Boundary terms in a cluster bound for the spinless t–V model on the two-leg ladder at n = 1/2

Spinless fermions move on an infinite one-dimensional lattice with sites A and B in each cell. Each cell's bonds, with the far end's cell offset in brackets, are of two types:
  α (legs): A–A(1), B–B(1)
  β (rungs): A–B
Each site has three bonds.

  H = Σ_bonds [−t T_ij + V q_i q_j],

with T_ij = c†_i c_j + h.c. and q_i = n_i − ½. Here t = 1 and V = 6. There are n = 1/2 fermions per site, or 1 per cell, and e is the ground-state energy per site.

Take the cluster A0 B0 A1 B1 A2 B2 A3 B3, with sites numbered 1 to 8 in that order. Sites are named by position, so B1 is site B of cell 1. Which equalities between the means of equivalent operators raise its lower bound on e most, starting from equal weights?

Bounds are rounded outwards (lower ones down, upper ones up). Gaps and percentages come from the printed numbers.

Averaging a ground state over the lattice's symmetries keeps its energy and gives equivalent terms equal means. All sites are equivalent. So if a cluster operator h has the same total coefficient, for each type of term, as one cell of H, then 2e = ⟨h⟩, which is at least the lowest level λ of h over all sectors of particle number. Particle–hole symmetry makes a chemical potential unnecessary. A cluster's means refer to the lowest state of h, or to a mixture if there are several. The cluster has the bonds α 13 24 35 46 57 68, β 12 34 56 78. Equal weights give
  h = −(1/3)(T_13 + T_24 + T_35 + T_46 + T_57 + T_68) − 0.25(T_12 + T_34 + T_56 + T_78) + 2(q_1 q_3 + q_2 q_4 + q_3 q_5 + q_4 q_6 + q_5 q_7 + q_6 q_8) + 1.5(q_1 q_2 + q_3 q_4 + q_5 q_6 + q_7 q_8),
and e ≥ −2.41237. The largest sector has 70 states. Some of the means that should agree are (uncertified)
  T_13 0.233, T_35 0.199;
  T_12 0.256, T_34 0.117.

Upper bounds come from trial states. Uncorrelated sites, filled at random, have energy 0. A Hartree–Fock state in a doubled cell (densities that differ by up to 0.96 on equivalent sites) gives e ≤ −2.37097. A matrix-product state of bond dimension 16 gives e ≤ −2.37131. A gap is the distance from a lower bound to −2.37131, relative to the energy 2.37131 gained over the uncorrelated sites.

If operators F and G are equivalent in the lattice, a multiple of F − G may be added to h, and the best one forces ⟨F⟩ = ⟨G⟩. Below, operators are averaged over the permutations generated by (1 2)(3 4)(5 6)(7 8) and (1 7)(2 8)(3 5)(4 6). For the five types of operator whose means disagree most, among simple ones on up to three orbitals, imposing just the most violated relation gives
  T_12 − T_34, with mean 0.139: e ≥ −2.40770;
  T_13 − T_35, with mean 0.034: e ≥ −2.41174;
  q_3 T_14 − q_1 T_23, with mean 0.016: e ≥ −2.40774;
  q_1 T_45 − q_3 T_67, with mean 0.011: e ≥ −2.40577;
  q_3 T_58 − q_1 T_36, with mean 0.011: e ≥ −2.40544.
Each step below makes such trials and keeps the best, reoptimizing all coefficients. An arrow is a translation, and ~ another symmetry.
step | F | G | their sites | ⟨F⟩, ⟨G⟩ before | both after | lower bound | its rise as a share of the starting gap
1 | q_3 T_58 | q_1 T_36 | A1 A2 B3 → A0 A1 B2 | 0.022, 0.011 | 0.018 | −2.40544 | 17%
2 | q_3 q_4 | q_1 q_2 | A1 B1 → A0 B0 | −0.225, −0.239 | −0.230 | −2.38130 | 59%
3 | T_13 | T_35 | A0 A1 → A1 A2 | 0.242, 0.157 | 0.172 | −2.37603 | 13%
4 | T_12 | T_34 | A0 B0 → A1 B1 | 0.175, 0.138 | 0.153 | −2.37472 | 3.2%

At step 2 the largest mismatch, 0.054 between T_12 and T_34, would have gained 0.00121, against 0.02414 for the one kept. Step 1 brings in operators that h did not contain. Rounded to three decimals, the final certificate adds to h
  0.944(q_3 T_58 − q_1 T_36) + 6.657(q_3 q_4 − q_1 q_2) + 0.401(T_13 − T_35) + 0.147(T_12 − T_34).
With 0, 1, 2, … fermions the lowest levels are about 4.50, −0.56, −4.59, −4.702, −4.749, −4.702, −4.59, −0.56, 4.50. The proved minimum gives e ≥ −4.74943/2 ≥ −2.37472.

Optimizing the weights of H's terms imposes 4 relations and gives −2.37436. Whole families add to that:
family | more relations | lower bound | share of that gap closed
+ q_k T_ij | 5 | −2.37401 | 11%
+ q_i q_j | 1 | −2.37427 | 3.0%
+ the families on up to two orbitals together | 1 | −2.37427 | 3.0%
+ the families on up to three orbitals together | 6 | −2.37399 | 12%
The single families' largest mismatches at the optimized weights are q_1 T_23 −0.0002 against q_3 T_45 −0.001; q_3 q_6 0.2294 against q_1 q_4 0.2292.
The last row took <0.1 s from a warm start, and the four chosen relations reach 98% of its gain over their starting point.

Result: −2.37399 ≤ e ≤ −2.37131, a gap of 0.11%. The lower bound comes from adding the families on up to three orbitals together, by a separate certificate that is not shown.